Excited levels of a power-law potential, bounded by tangent power laws

In the continuum in three dimensions, H = −∇² + V(r) (ħ = 1, mass ½), with V(r) = r^(1/4). A level (n,ℓ) has n radial nodes and angular momentum ℓ. Bound (0,5), (1,4), (2,2), (3,1), (4,0), (1,5), (6,0), (0,12) and (0,20), with errors relative to each level's kinetic energy.

Bounds are rounded outwards (lower ones down, upper ones up). Errors and gaps come from the printed numbers.

Here V′ = 0.25/r^(3/4) is positive, and V″ = −0.1875/r^(7/4). If V is a convex function of h(r), each tangent c + a h lies below V and bounds every level from below, by min–max. Concavity gives upper bounds. Any contact radius t is valid. The tables round the best t, and give the tangent's a and c, the level in the potential a h, and the bound that results. Errors are measured from the middle of the node count's intervals, in the last table.

For h = −1/r, rV″ + 2V′ = 0.3125/r^(3/4) is positive, so V is convex in h. Then a = 0.25t^(5/4) and c = 1.25t^(1/4). The Coulomb levels give E ≥ c − 0.25a²/N², with N = n + ℓ + 1. This is best where t³V′ = 0.25t^(9/4) equals 2N².
level | N | t | a | c | level of a h | lower | error
(0,5) | 6 | 12.4 | 5.817 | 2.3457 | −0.2350 | 2.110 | 8.5%
(1,4) | 6 | 12.4 | 5.817 | 2.3457 | −0.2350 | 2.110 | 24%
(2,2) | 5 | 10.5 | 4.725 | 2.2501 | −0.2233 | 2.026 | 47%
(3,1) | 5 | 10.5 | 4.725 | 2.2501 | −0.2233 | 2.026 | 65%
(4,0) | 5 | 10.5 | 4.725 | 2.2501 | −0.2233 | 2.026 | 82%
(1,5) | 7 | 14.2 | 6.891 | 2.4265 | −0.2423 | 2.184 | 21%
(6,0) | 7 | 14.2 | 6.891 | 2.4265 | −0.2423 | 2.184 | 84%
(0,12) | 13 | 25 | 13.975 | 2.7951 | −0.2889 | 2.506 | 3.9%
(0,20) | 21 | 38 | 23.5868 | 3.10353 | −0.31538 | 2.7881 | 2.4%

For h = r², rV″ − V′ = −0.4375/r^(3/4) is negative, so V is concave in h. Then a = 0.125/t^(7/4) and c = 0.875t^(1/4). The oscillator gives E ≤ c + M√a, with M = 4n + 2ℓ + 3. This is best where t³V′ = 0.25t^(9/4) equals 0.5M².
level | M | t | a | c | level of a h | upper | error
(0,5) | 13 | 13.3 | 0.0013495 | 1.6710 | 0.4776 | 2.149 | 8.0%
(1,4) | 15 | 15.1 | 0.0010807 | 1.7249 | 0.4931 | 2.218 | 20%
(2,2) | 15 | 15.1 | 0.0010807 | 1.7249 | 0.4931 | 2.218 | 33%
(3,1) | 17 | 16.9 | 0.0008874 | 1.7741 | 0.5064 | 2.281 | 40%
(4,0) | 19 | 18.6 | 0.00075035 | 1.8171 | 0.5205 | 2.338 | 44%
(1,5) | 17 | 16.9 | 0.0008874 | 1.7741 | 0.5064 | 2.281 | 18%
(6,0) | 27 | 25 | 0.0004472 | 1.9566 | 0.5710 | 2.528 | 44%
(0,12) | 27 | 25 | 0.0004472 | 1.9566 | 0.5710 | 2.528 | 3.9%
(0,20) | 43 | 39 | 0.000205375 | 2.18662 | 0.61623 | 2.8029 | 2.4%

For h = ln r, rV″ + V′ = 0.0625/r^(3/4) is positive, so V is convex in h. Then a = 0.25t^(1/4) and c = t^(1/4) (1 − 0.25 ln(t)). By scaling, E ≥ c + a[ε − ½ ln a], where ε is a node-count bound for −∇² + ln r.
level | ε | t | a | c | level of a h | lower | error
(0,5) | 2.6726 | 12.8 | 0.472871 | 0.685925 | 1.440869 | 2.1267 | 1.4%
(1,4) | 2.7415 | 13.6 | 0.480092 | 0.66729 | 1.49231 | 2.1596 | 3.9%
(2,2) | 2.6624 | 12.7 | 0.471945 | 0.68828 | 1.43370 | 2.121 | 7.5%
(3,1) | 2.7455 | 13.6 | 0.48009 | 0.6673 | 1.4942 | 2.161 | 9.3%
(4,0) | 2.8299 | 14.7 | 0.48952 | 0.6423 | 1.5601 | 2.202 | 11%
(1,5) | 2.8809 | 15.4 | 0.495245 | 0.62680 | 1.60076 | 2.2275 | 3.4%
(6,0) | 3.1791 | 20 | 0.52869 | 0.5309 | 1.8492 | 2.380 | 11%
(0,12) | 3.4274 | 25 | 0.559017 | 0.43666 | 2.07853 | 2.5151 | 0.68%
(0,20) | 3.9009 | 38 | 0.620706 | 0.22495 | 2.56932 | 2.7942 | 0.44%

For h = √r, rV″ + V′/2 = −0.0625/r^(3/4) is negative, so V is concave in h. Then a = 0.5/t^(1/4) and c = 0.5t^(1/4). By scaling, E ≤ c + ε a^(4/5), where ε is a node-count bound for −∇² + √r.
level | ε | t | a | c | level of a h | upper | error
(0,5) | 3.4425 | 12.9 | 0.263829 | 0.94758 | 1.18558 | 2.1332 | 1.3%
(1,4) | 3.5728 | 14 | 0.2584866 | 0.96717 | 1.21048 | 2.1777 | 3.6%
(2,2) | 3.5025 | 13.4 | 0.26133 | 0.9566 | 1.1971 | 2.154 | 6.4%
(3,1) | 3.6474 | 14.7 | 0.255353 | 0.9790 | 1.2238 | 2.203 | 8.0%
(4,0) | 3.7934 | 16 | 0.25000 | 1.0000 | 1.2514 | 2.252 | 9.3%
(1,5) | 3.7705 | 15.8 | 0.250787 | 0.99686 | 1.24693 | 2.2438 | 3.1%
(6,0) | 4.3647 | 22 | 0.23087 | 1.0829 | 1.3510 | 2.434 | 9.2%
(0,12) | 4.6426 | 25 | 0.223607 | 1.11803 | 1.40071 | 2.5188 | 0.64%
(0,20) | 5.6054 | 38 | 0.201384 | 1.24141 | 1.55534 | 2.7968 | 0.40%

A validated node count gives the true levels. They are shown with the gap between the best bounds above and the uncertified kinetic energy and mean radius:
level | E between | envelope gap | ⟨T⟩ | ⟨r⟩
(0,5) | 2.13007 and 2.13008 | 2.7% | 0.237 | 13.1
(1,4) | 2.16901 and 2.16902 | 7.5% | 0.241 | 14.5
(2,2) | 2.1387 and 2.1388 | 14% | 0.238 | 14.2
(3,1) | 2.1835 and 2.1836 | 17% | 0.243 | 15.7
(4,0) | 2.2288 and 2.2289 | 20% | 0.248 | 17.2
(1,5) | 2.23601 and 2.23602 | 6.6% | 0.248 | 16.3
(6,0) | 2.4092 and 2.4093 | 20% | 0.268 | 23.4
(0,12) | 2.51701 and 2.51702 | 1.3% | 0.280 | 25.3
(0,20) | 2.79555 and 2.79556 | 0.84% | 0.311 | 38.4

Of the eight steps between these levels in order of energy, the envelopes prove (2,2) < (1,4), (1,5) < (6,0), (6,0) < (0,12) and (0,12) < (0,20). Convexity in −1/r itself (Baumgartner–Grosse–Martin) puts (1,4) above (0,5), (3,1) above (2,2) and (4,0) above (3,1), in fact by 0.039, 0.045 and 0.045. Concavity in r² puts (2,2) below (1,4), in fact by 0.030.